Closed-walk bounds for the Γ-matrix Kitaev model on the simple cubic lattice

Eight-level systems, each with seven anticommuting Hermitian matrices Γ that square to 1, sit on the infinite simple cubic lattice. Its 3D cell has one site (A), and A(1,0,0) is A shifted by (1,0,0) cells. Each cell's three bonds are equivalent, with K = 1: A–A(1,0,0), A–A(0,1,0), A–A(0,0,1).
A site uses a different Γ for each of its bonds in H = Σ K ΓᵢΓⱼ. Bound the ground-state energy per site, e, without assuming a flux sector.

Bounds are rounded outwards (lower ones down, upper ones up), and any percentage after “over” down. Gaps come from the printed bounds.

Kitaev's mapping turns H into free Majorana fermions with conserved bond signs uᵢⱼ = −uⱼᵢ = ±1. For the best signs, e = −⟨|ε|⟩/2, averaged over the eigenvalues ε of Mᵢⱼ = iKuᵢⱼ. Row sums show |ε| ≤ 6. The moments μₙ = ⟨εⁿ⟩ count closed walks, and odd loops cancel against their reverses. Let w₁, w₂, w₃, w₄ be the mean product of iu around these loops, from −1 (π flux) to 1:
w₁: A–A(1,0,0)–A(1,1,0)–A(0,1,0), three squares a cell
w₂: A–A(0,1,0)–A(1,1,0)–A(1,0,0)–A(1,0,1)–A(0,0,1), twelve hexagons a cell
w₃: A–A(1,0,0)–A(1,1,0)–A(1,2,0)–A(0,2,0)–A(0,1,0), six hexagons a cell
w₄: A–A(1,0,0)–A(1,1,0)–A(1,1,1)–A(0,1,1)–A(0,0,1), four hexagons a cell
With ΣK² = 6 at A,
  μ₂ = 6
  μ₄ = 66 + 24w₁
  μ₆ = 876 + 720w₁ + 144w₂ + 72w₃ + 48w₄
  μ₈ = 12810 + 16800w₁ + 5952w₂ + 2976w₃ + 1920w₄ + 4272v
where −1 ≤ v ≤ 1 averages the 237 further loops a cell that 8 steps can trace.

Cauchy–Schwarz gives e ≥ −√μ₂/2 ≥ −1.2248. An even polynomial that touches t = |ε| from above at 5/2 and 9/2 uses more:
  488025 + 142684t² − 4112t⁴ + 64t⁶ − 493920t = (2t − 5)²(2t − 9)²(241 + 56t + 4t²) ≥ 0.
Averaging gives 493920⟨|ε|⟩ ≤ 1128801 − 52608w₁ + 9216w₂ + 4608w₃ + 3072w₄, which is at most 1198305, at w₁ = −1, w₂ = 1, w₃ = 1 and w₄ = 1. So e ≥ −26629/21952 > −1.2131.

For a trial sector, take u = 1 along each bond as listed, but −1 on A–A(1,0,0) and A(0,0,1)–A(0,0,2), repeated by (1,0,0), (0,1,1) and (0,1,−1). Then w₁ = −1, w₂ = 1, w₃ = 1 and w₄ = −1, and this sector has μ₄ = 42 and μ₆ = 324. Hölder's inequality gives e ≤ −√(μ₂³/μ₄)/2 ≤ −1.1338, and polynomials under |ε| of degree 8 and 32 give −1.1820 and −1.1936. An uncertified band sum is −1.1938.

Any even polynomial above |ε| on [0, 6] bounds e from below once every loop is given its worst flux. A linear program picks one of each degree, and Sturm's theorem checks it. The last two columns describe the uncertified optimum, and like the gap they use the loop relations.
degree | loop types | e ≥ | with loop relations | relative gap to −1.1936 | touches at t | w₁, w₂, w₃, w₄
2 | 0 | −1.2248 | −1.2248 | 2.6% | 2.4 | –
4 | 1 | −1.2161 | −1.2161 | 1.9% | 2.4, 6.0 | −1
6 | 4 | −1.2126 | −1.1980 | 0.37% | 2.0, 3.0 | −0.98, 1, 1, −0.98
8 | 17 | −1.2126 | −1.1972 | 0.30% | 1.8, 2.9, 6.0 | −1, 1, 1, −1
10 | 113 | −1.2126 | −1.1958 | 0.18% | 1.7, 2.8, 4.0 | −1.00, 1, 1, −1.00
Loops of types 1 and 2 merge into one of type 4, whose sign is their product. That relation requires −w₁ + w₂ + w₄ ≤ 1. Without the relations, the optimum at degree 6 has w₁ = −1, w₂ = 1 and w₄ = 1, which makes the left side 3.

The best lower bound is the table's entry for degree 10 with loop relations, from a separate polynomial that isn't printed. So −1.1958 ≤ e ≤ −1.1936. At degree 10 with the loop relations, w₁ ≥ −0.93 would force e ≥ −1.1933, so over 96% of those squares have π flux; and w₂ ≤ 0.91 would force e ≥ −1.1934, so over 95% of those hexagons have zero flux; and w₃ ≤ 0.89 would force e ≥ −1.1934, so over 94% of those hexagons have zero flux. Only w₁, w₂ and w₃ were tested in this way.